A relativistic kinetic energy with a quadratic-plus-quartic potential in three dimensions

(a) A particle in three dimensions has H = √(p² + M²) + V with M = 0 and V = r⁴ + 4r² (ħ = c = 1). Enclose its lowest energy E₀.
(b) Enclose its lowest energy E₀ with angular momentum ℓ = 2. The rest is as in (a).
(c) Enclose its lowest energy E₀ with angular momentum ℓ = 3. The rest is as in (a).

Bounds are rounded outwards (lower ones down, upper ones up), and Kato's constant is rounded down. Gaps and percentages come from the rounded numbers as printed.

(a) As e^(−t|p|) preserves positivity, Barta's |p| ≥ (|p|φ)/φ holds for φ > 0. On the Poisson kernel b(b² + r²)^(−2), and on its integral over b, |p| acts as −∂/∂b.

Kato's inequality has the constant 2/π > 5/8 here, so |p| ≥ (5/8)/r. With U = V + (5/8)/r,
  r(U − 20/9) = r⁵ + 4r³ − 20r/9 + 5/8 = (r − 5/12)²(r³ + 5r²/6 + 217r/48 + 2755/768) + (245/6912)(r − 1/4)² ≥ 0
so E₀ ≥ 20/9 > 2.222.

φ = (1/4 + r²)^(−1) gives |p| ≥ 1/(1/4 + r²). With U = V + 1/(1/4 + r²),
  (4r² + 1)(U − 3) = 4r⁶ + 17r⁴ − 8r² + 1 = 16(r² − 1/4)² + 4r⁶ + r⁴ ≥ 0
so E₀ ≥ 3.

φ = (4/9 + r²)^(−2) gives |p| ≥ (2 − 3r²/2)/(4/9 + r²). With U = V + (2 − 3r²/2)/(4/9 + r²),
  (9r² + 4)(U − 101/30) = 9r⁶ + 40r⁴ − 139r²/5 + 68/15 = 9r²(r² − 1/3)² + 46(r² − 36/115)² + 44/1725 ≥ 0
so E₀ ≥ 101/30 > 3.366.

Upper bound. The state ψ = e^(−a²r²/2) has ⟨H⟩ = 2a/√π + 15/(4a⁴) + 6/a². That is least near a = 2.35, and a = 5/2 gives E₀ ≤ 5/√π + 12/125 + 24/25 = 132/125 + 5/√π < 3.877.

So 3.366 ≤ E₀ ≤ 3.877, a gap of 13% of the height above M + min V (3.86). Numerically (uncertified) E₀ ≈ 3.8568. On the same scale the lower bounds 2.222, 3.000 and 3.366 miss it by 42%, 22% and 13%, and the upper by 0.52%.

(b) Writing ψ = r²Yf(r), with Y a spherical harmonic, makes f a radial function in 7 dimensions, on which |p| acts as it does there. On the Poisson kernel b(b² + r²)^(−4), and on its integral over b, |p| acts as −∂/∂b.

Kato's inequality has the constant 8/π > 5/2 here, so |p| ≥ (5/2)/r. With U = V + (5/2)/r,
  r(U − 17/3) = r⁵ + 4r³ − 17r/3 + 5/2 = (r − 2/3)²(r³ + 4r²/3 + 16r/3 + 431/114) + (2809/1026)(r − 29/53)² ≥ 0
so E₀ ≥ 17/3 > 5.66.

φ = (4/9 + r²)^(−3) gives |p| ≥ 4/(4/9 + r²). With U = V + 4/(4/9 + r²),
  (9r² + 4)(U − 97/15) = 9r⁶ + 40r⁴ − 211r²/5 + 152/15 = 9r²(r² − 1/2)² + 49(r² − 127/280)² + 253/4800 ≥ 0
so E₀ ≥ 97/15 > 6.46.

φ = (16/25 + r²)^(−4) gives |p| ≥ (28/5 − 5r²/4)/(16/25 + r²). With U = V + (28/5 − 5r²/4)/(16/25 + r²),
  (25r² + 16)(U − 33/5) = 25r⁶ + 116r⁴ − 529r²/4 + 172/5 = (r² − 1/2)²(25r² + 137) + 4(r² − 3/16)² + 3/320 ≥ 0
so E₀ ≥ 33/5 = 6.6.

Upper bound. The state f = e^(−a²r²/2) has ⟨H⟩ = 16a/(5√π) + 63/(4a⁴) + 14/a². That is least near a = 2.72, and a = 5/2 gives E₀ ≤ 8/√π + 252/625 + 56/25 = 1652/625 + 8/√π < 7.16.

So 6.60 ≤ E₀ ≤ 7.16, a gap of 7.9% of the height above M + min V (7.09). Numerically (uncertified) E₀ ≈ 7.088. On the same scale the lower bounds 5.66, 6.46 and 6.60 miss it by 20%, 8.9% and 6.9%, and the upper by 1.0%.

(c) Writing ψ = r³Yf(r), with Y a spherical harmonic, makes f a radial function in 9 dimensions, on which |p| acts as it does there. On the Poisson kernel b(b² + r²)^(−5), and on its integral over b, |p| acts as −∂/∂b.

Kato's inequality has the constant 9π/8 > 7/2 here, so |p| ≥ (7/2)/r. With U = V + (7/2)/r,
  r(U − 43/6) = r⁵ + 4r³ − 43r/6 + 7/2 = r(r − 2/3)²(r² + 4r/3 + 16/3) + (176/27)(r − 515/704)² + 887/76032 ≥ 0
so E₀ ≥ 43/6 > 7.16.

φ = (4/9 + r²)^(−4) gives |p| ≥ (16/3)/(4/9 + r²). With U = V + (16/3)/(4/9 + r²),
  (9r² + 4)(U − 47/6) = 9r⁶ + 40r⁴ − 109r²/2 + 50/3 = 9r²(r² − 2/3)² + 52(r² − 9/16)² + 41/192 ≥ 0
so E₀ ≥ 47/6 > 7.83.

φ = (16/25 + r²)^(−5) gives |p| ≥ (36/5 − 5r²/4)/(16/25 + r²). With U = V + (36/5 − 5r²/4)/(16/25 + r²),
  (25r² + 16)(U − 3979/500) = 25r⁶ + 116r⁴ − 831r²/5 + 6584/125 = (r² − 3/5)²(25r² + 146) + 14/125 ≥ 0
so E₀ ≥ 3979/500 > 7.95.

Upper bound. The state f = e^(−a²r²/2) has ⟨H⟩ = 128a/(35√π) + 99/(4a⁴) + 18/a². That is least near a = 2.86, and a = 3 gives E₀ ≤ 384/(35√π) + 11/36 + 2 < 8.50.

So 7.95 ≤ E₀ ≤ 8.50, a gap of 6.5% of the height above M + min V (8.47). Numerically (uncertified) E₀ ≈ 8.469. On the same scale the lower bounds 7.16, 7.83 and 7.95 miss it by 15%, 7.5% and 6.1%, and the upper by 0.37%.